Stability against breakup of a biexciton with hole masses 1.25 and 1 and electron masses 1.25 and 1 in a plane

Four point charges move in a continuous plane, with H = Σ pᵢ²/2mᵢ + Σᵢ<ⱼ qᵢqⱼ/rᵢⱼ and ħ = 1. Particles 1 to 4 have charges +1, −1, +1, −1 and masses 1.25, 1.25, 1, 1. E is the bottom of the spectrum, at zero total momentum. Labels such as 12 name groups of particles. Is there a bound state, and by how much?

All bounds are rounded outwards (lower ones down, upper ones up), with T and the required −V rounded up. Percentages come from the printed numbers and, except the first trial function's, are rounded down.

By the HVZ theorem the continuum starts at the lowest breakup into two fragments. A trial energy proves binding only against lower bounds on those. A fragment with no attraction counts as 0, and a pair with attraction −g/r and ν = 1/mᵢ + 1/mⱼ has −2g²/ν. Triples are bounded below by a verified local energy (Barta) or by their pairs. Upper bounds come from Gaussians or from their own breakups. Rounded outwards:
12: g = 1, ν = 1.6, energy −1.25
14, 23: g = 1, ν = 1.8, energy [−1.11112, −1.11111]
34: g = 1, ν = 2, energy −1
123, 124: [−1.34238, −1.33213], at least 6.5% below its pair 12
134, 234: [−1.20361, −1.19298], at least 7.3% below its pair 14

The breakups, up to symmetry, are:
fragments | their charges | energy
12 + 34 | 0, 0 | −2.25
14 + 23 | 0, 0 | [−2.22224, −2.22222]
123 + 4 | +1, −1 | [−1.34238, −1.33213]
134 + 2 | +1, −1 | [−1.20361, −1.19298]
13 + 24 | +2, −2 | 0
The lowest is 12 + 34.

A first trial function is exp(−Σ aᵢⱼrᵢⱼ²), with a₁₂ = 0.61, a₁₄ = a₂₃ = 0.0033, a₃₄ = 0.39 and the rest zero. Its kinetic energy is Σaν ≈ (0.61 × 1.6 + 2 × 0.0033 × 1.8 + 0.39 × 2) ≈ 1.768. Each ⟨1/r⟩ is √(2π/Ω), where Ω is the pair's resistance in a network of conductances aᵢⱼ: Ω₁₂ = 1.635, Ω₁₃ = Ω₂₄ = 152.6, Ω₁₄ = Ω₂₃ = 152.6, Ω₃₄ = 2.553. The potential energy is −1.960 + 2 × 0.2029 − 2 × 0.2029 − 1.569 ≈ −3.529. The total, about −1.761, is 22% short of −2.25000.

Sums of such Gaussians, symmetrized and with every aᵢⱼ locally optimized as a random search adds terms, under a growing cap on their widths, give in ball arithmetic the upper bounds U. Margins are relative, and rounded down.
Gaussians | U | margin below −2.25000 | seconds
1 | −1.895 | −15.8% | 0.04
3 | −2.182 | −3.03% | 0.2
8 | −2.364 | 5.06% | 0.3
20 | −2.43310 | 8.13% | 0.8
60 | −2.45068 | 8.91% | 1.9
200 | −2.45205 | 8.98% | 8.7

U first passes −2.25000 with eight Gaussians. The system is bound, by at least 0.202. A separate splitting of H into triples gives E ≥ −2.8892, so the binding energy is at most 0.640.

In the last trial state (⟨1/r⟩ is rounded so as to raise the energy, and ⟨r⟩ is uncertified):
pairs | qᵢqⱼ | ⟨1/r⟩ | ⟨r⟩ | ⟨r⟩ of the pair alone
12 | −1 | 1.9038 | 1.13 | 0.800
13, 24 | +1 | 0.95837 | 1.62 | –
14, 23 | −1 | 1.6643 | 1.27 | 0.900
34 | −1 | 1.5883 | 1.28 | 1.00
Its potential energy is thus V ≤ −4.9039, and its kinetic energy is found to be T ≤ 0.77027/m₁ + 0.77027/m₂ + 0.60982/m₃ + 0.60982/m₄. For other masses the same state, best dilated, gives E ≤ −V²/(4T). That proves binding if it's below each breakup whose fragments don't have opposite charges, since a 1/r tail binds any that do. For example:
change | T | E ≤ | those breakups ≥ | verdict
m₁ × 0.5 | 3.0683 | −1.9594 | −1.8804 (14 + 23) | bound
m₁ × 0.9 | 2.5206 | −2.3851 | −2.1843 (12 + 34) | bound
m₁ × 1.1 | 2.3961 | −2.5091 | −2.3096 (12 + 34) | bound
m₁ × 2 | 2.1440 | −2.8041 | −2.6667 (12 + 34) | bound
m₃ × 0.5 | 3.0619 | −1.9635 | −1.9167 (12 + 34) | bound
m₃ × 0.9 | 2.5199 | −2.3858 | −2.1974 (12 + 34) | bound
m₃ × 1.1 | 2.3967 | −2.5084 | −2.2977 (12 + 34) | bound
m₃ × 2 | 2.1472 | −2.7999 | −2.6496 (14 + 23) | bound
At the original masses it's enough that −V ≥ 4.6978 > √(4 × 2.4521 × 2.25000). The repulsions add up to at most 1.917 and can only raise thresholds, so they could all be 10% stronger.